The order of the low levels of two electrons on charges 3/2, 1/2, 1/2 and 1/2 (centred triangle, R = 2.5 bohr)

Two electrons move in the continuum around fixed point charges: X(2), X(3) and X(4) form an equilateral triangle, at a distance R from X(1) at its centre, where R = 2.5. In atomic units Ĥ = h₁ + h₂ + 1/r₁₂, with h = −∇²/2 − (3/2)/r_X(1) − (1/2)/r_X(2) − (1/2)/r_X(3) − (1/2)/r_X(4). Energies omit the Coulomb energy among the centres, 3·(3/4)/2.5 + 3·(1/4)/4.33 ≈ 1.073. The point group is D3h, with X(1) at (0, 0, 0), X(2) at (2.50, 0, 0), X(3) at (−1.25, 2.17, 0) and X(4) at (−1.25, −2.17, 0). Levels are numbered 1¹A₁′, 2¹A₁′, … in each sector. How much of their order can be proved?

Bounds are rounded outwards (lower ones down, upper ones up). Gaps come from the printed numbers.

The states of h below −0.214 are counted by the eigenvalues above 1 of its Birman–Schwinger kernel. Expanding that in 1540 Sturmians, with a bound on the rest, shows that eigenvalue number 31 is at most 0.945, so there are only 30: 7×a₁′ + 6×e′ + 4×a₂″ + 3×e″ + a₂′. Gaussian orbitals |i⟩ approximate those, and 3×e′ + 3×a₁′ + 2×a₂″ + e″ more allow for correlation. Bounds on their residuals prove h ≥ Σ eᵢ|i⟩⟨i| − 0.214(1 − P), where P projects on all 43. These are the main ones used below, with their radius about the centre of charge, their mean inverse distance from each kind of centre (which shows where they sit) and their e:

orbital | √⟨r²⟩ | ⟨1/r_X(1)⟩ | ⟨1/r_X(2)⟩ | e
1a₁′ | 1.15 | 1.50 | 0.40 | −1.7257
1e′ | 2.67 | 0.47 | 0.43 | −0.8537
2a₁′ | 3.17 | 0.54 | 0.38 | −0.7644
1a₂″ | 2.75 | 0.48 | 0.32 | −0.7319
2e′ | 3.9 | 0.32 | 0.32 | −0.5049

Without repulsion a configuration has its bare energy, the sum of its e. A state with an electron outside P is only known to lie above −1.7257 − 0.214 = −1.9397, a ceiling on every bound from these orbitals. Bazley's projection restores part of the repulsion: by Cauchy–Schwarz, 1/r₁₂ is at least the operator that is (Q r₁₂ Q)⁻¹ on a set Q of configurations and 0 elsewhere, so that replacement lowers every level. Here Q holds all 1849 products, and the true Ĥ in the same space gives upper bounds (120 s). Each gap is relative to the level's distance below the one-electron ion at −1.725.

level | leading configuration (uncertified) | its bare energy | lower | upper | gap
1¹A₁′ | (1a₁′)² 88% | −1.7257 − 1.7257 = −3.4514 | −2.693 | −2.652 | 4.4%
1³E′ | 1a₁′ 1e′ 93% | −1.7257 − 0.8537 = −2.5794 | −2.206 | −2.201 | 1.1%
1¹E′ | 1a₁′ 1e′ 86% | −1.7257 − 0.8537 = −2.5794 | −2.168 | −2.159 | 2.1%
1³A₁′ | 1a₁′ 2a₁′ 93% | −1.7257 − 0.7644 = −2.4901 | −2.161 | −2.156 | 1.2%
1³A₂″ | 1a₁′ 1a₂″ 87% | −1.7257 − 0.7319 = −2.4576 | −2.095 | −2.090 | 1.4%
2¹A₁′ | 1a₁′ 2a₁′ 64% | −1.7257 − 0.7644 = −2.4901 | −2.094 | −2.072 | 6.3%
1¹A₂″ | 1a₁′ 1a₂″ 76% | −1.7257 − 0.7319 = −2.4576 | −2.067 | −2.061 | 1.8%
2³E′ | 1a₁′ 2e′ 78% | −1.7257 − 0.5049 = −2.2306 | −1.967 | −1.962 | 2.1%
2¹E′ | 1a₁′ 2e′ 76% | −1.7257 − 0.5049 = −2.2306 | −1.966 | −1.961 | 2.1%

The same calculation puts every other level at −1.942 or above, so exactly 3·1 + 2·2 + 2·3 + 2·6 = 25 states lie lower, counting each level's spin and spatial degeneracy. The proved order is 1¹A₁′ < 1³E′ < {1¹E′, 1³A₁′} < {1³A₂″, 2¹A₁′} < 1¹A₂″ < {2³E′, 2¹E′}, with overlapping enclosures in braces.

Separate Temple–Lehmann bounds with correlated Gaussians narrow 1¹A₁′ to [−2.65786887, −2.65786081], 1³E′ to [−2.202317, −2.202214], 1¹E′ to [−2.161442, −2.161280] and 2¹A₁′ to [−2.077499, −2.077430]. That sharpens the order to 1¹A₁′ < 1³E′ < 1¹E′ < 1³A₁′ < 1³A₂″ < 2¹A₁′ < 1¹A₂″ < {2³E′, 2¹E′}.

Where one configuration makes up at least half of both a triplet and a singlet of the same symmetry, the best of these enclosures test Hund's rule. The means are those of the pure configuration in each spin:

configuration | levels | ⟨r₁₂⟩ | ⟨1/r₁₂⟩ | singlet − triplet | lower level
1a₁′ 1e′ | 1³E′, 1¹E′ | 2.84, 2.56 | 0.411, 0.498 | [0.040772, 0.041037] | triplet
1a₁′ 2a₁′ | 1³A₁′, 2¹A₁′ | 3.19, 3.08 | 0.360, 0.482 | [0.078501, 0.083570] | triplet
1a₁′ 1a₂″ | 1³A₂″, 1¹A₂″ | 2.87, 2.62 | 0.412, 0.496 | [0.023, 0.034] | triplet
1a₁′ 2e′ | 2³E′, 2¹E′ | 3.80, 3.78 | 0.306, 0.319 | [−0.004, 0.006] | undecided